The total spin of the ground state of a Heisenberg magnet on a graph of eight sites and ten bonds

Site i has spin sᵢ and spin vector Sᵢ (ħ = 1). How large can the total spin of a ground state be, and how much does a larger spin cost?
  (a) H = 3S₁·S₂ + 5S₁·S₃ + 5S₂·S₄ + 3S₃·S₅ + 3S₃·S₆ + 3S₄·S₅ + 3S₄·S₆ + 5S₅·S₇ + 5S₆·S₈ + 3S₇·S₈, with all spins 1/2
  (b) H = S₁·S₂ + S₁·S₃ + S₂·S₄ + S₃·S₅ + S₃·S₆ + S₄·S₅ + S₄·S₆ + S₅·S₇ + S₆·S₈ + S₇·S₈, with all spins 1/2

Bounds are rounded outwards (lower ones down, upper ones up). Percentages come from the rounded numbers as printed.

(a) First take 5a − b, where a = (1,3)(2,4)(5,7)(6,8), b = (1,3)(2,5)(4,8)(6,7) are products of singlets (↑↓ − ↓↑)/√2. Between two of them, Sᵢ·Sⱼ is −3/4 or 3/4 times the overlap if their bonds link i to j in an odd or even number of steps, and otherwise 0. So
  ⟨a|H|a⟩ = (3/4)(−5 − 5 − 5 − 5) = −15
  ⟨a|b⟩ = 1/4, ⟨a|H|b⟩ = (3/16)(−5 − 5 + 3 + 3 − 5 − 5 + 3) = −33/16
  ⟨b|H|b⟩ = (3/4)(−5) = −15/4
and ⟨H⟩ = [25·(−15) − 10·(−33/16) − 15/4]/[25 − 10·(1/4) + 1] = −2865/188 ≤ −15.2393.

Two groups of sites whose spins add up to p and q have, at total spin S, a scalar product of at least [S(S+1) − p(p+1) − q(q+1)]/2. When a block's field μ equals one of its allowed values of S, S(S+1)/2 − μS is least there. A multiplet of spin 2 or more has a member with Σᵢ Sᵢᶻ ≥ 2. On it, write H as the sum of the left sides in
  3[S₁·S₂ − (S₁ + S₂)ᶻ] ≥ 3[(2 − 2·(3/4))/2 − 1] = −9/4
  5[S₁·S₃ − (S₁ + S₃)ᶻ] ≥ 5[(2 − 2·(3/4))/2 − 1] = −15/4
  5[S₂·S₄ − (S₂ + S₄)ᶻ] ≥ −15/4
  5[S₅·S₇ − (S₅ + S₇)ᶻ] ≥ −15/4
  5[S₆·S₈ − (S₆ + S₈)ᶻ] ≥ −15/4
  3[S₇·S₈ − (S₇ + S₈)ᶻ] ≥ −9/4
  3[(S₃ + S₄)·(S₅ + S₆) − (S₃ + S₄ + S₅ + S₆)ᶻ] ≥ 3[(2 − 2·2)/2 − 1] = −6
  8Σᵢ Sᵢᶻ ≥ 16
The shared terms add up: −3 − 5 + 8 = 0 for S₁ᶻ, S₂ᶻ; −5 − 3 + 8 = 0 for S₃ᶻ, S₄ᶻ, S₅ᶻ, S₇ᶻ, S₆ᶻ, S₈ᶻ. So its energy is at least −19/2 = −9.5.

Every ground state therefore has spin at most 1, and reaching spin 2 costs at least −19/2 + 2865/188 = 1079/188 ≥ 5.7393. Numerically (uncertified) the two energies are −15.842 and −7.199, so that is 66% of the true cost.

(b) First take 4a + 2b − c − d, where a = (1,2)(3,5)(4,6)(7,8), b = (1,2)(3,6)(4,5)(7,8), c = (1,2)(3,7)(4,8)(5,6), d = (1,5)(2,6)(3,4)(7,8). So
  ⟨a|H|a⟩ = (3/4)(−1 − 1 − 1 − 1) = −3
  ⟨a|b⟩ = 1/2, ⟨a|H|b⟩ = (3/8)(−1 − 1 − 1 − 1 − 1 − 1) = −9/4
  ⟨a|c⟩ = 1/4, ⟨a|H|c⟩ = (3/16)(−1 − 1 + 1 + 1 − 1 + 1 + 1 − 1) = 0
  ⟨a|d⟩ = 1/4, ⟨a|H|d⟩ = (3/16)(−1 + 1 + 1 − 1 + 1 + 1 − 1 − 1) = 0
  ⟨b|H|b⟩ = (3/4)(−1 − 1 − 1 − 1) = −3
  ⟨b|c⟩ = −1/4, ⟨b|H|c⟩ = (−3/16)(−1 + 1 − 1 − 1 + 1 − 1 − 1 − 1) = 3/4
  ⟨b|d⟩ = −1/4, ⟨b|H|d⟩ = (−3/16)(−1 − 1 − 1 + 1 − 1 − 1 + 1 − 1) = 3/4
  ⟨c|H|c⟩ = (3/4)(−1) = −3/4
  ⟨c|d⟩ = 1/4, ⟨c|H|d⟩ = (3/16)(−1 − 1) = −3/8
  ⟨d|H|d⟩ = (3/4)(−1) = −3/4
and ⟨H⟩ = [16·(−3) + 16·(−9/4) + 4·(−3) − 4·(3/4) − 4·(3/4) − 3/4 + 2·(−3/8) − 3/4]/[16 + 16·(1/2) − 8·(1/4) − 8·(1/4) + 4 − 4·(−1/4) − 4·(−1/4) + 1 + 2·(1/4) + 1] = −139/38 ≤ −3.6578.

A multiplet of spin 2 or more has a member with Σᵢ Sᵢᶻ ≥ 2. On it, write H as the sum of the left sides in
  S₁·S₂ − (S₁ + S₂)ᶻ ≥ (2 − 2·(3/4))/2 − 1 = −3/4
  S₁·S₃ − (S₁ + S₃)ᶻ ≥ −3/4
  S₂·S₄ − (S₂ + S₄)ᶻ ≥ −3/4
  S₅·S₇ − (S₅ + S₇)ᶻ ≥ −3/4
  S₆·S₈ − (S₆ + S₈)ᶻ ≥ −3/4
  S₇·S₈ − (S₇ + S₈)ᶻ ≥ −3/4
  (S₃ + S₄)·(S₅ + S₆) − (S₃ + S₄ + S₅ + S₆)ᶻ ≥ (2 − 2·2)/2 − 1 = −2
  2Σᵢ Sᵢᶻ ≥ 4
Here −1 − 1 + 2 = 0 for S₁ᶻ, S₂ᶻ, S₃ᶻ, S₄ᶻ, S₅ᶻ, S₇ᶻ, S₆ᶻ, S₈ᶻ. So its energy is at least −5/2 = −2.5.

Every ground state therefore has spin at most 1, and reaching spin 2 costs at least −5/2 + 139/38 = 22/19 ≥ 1.1578. Numerically the two energies are −3.664 and −1.899, so that is 66% of the true cost.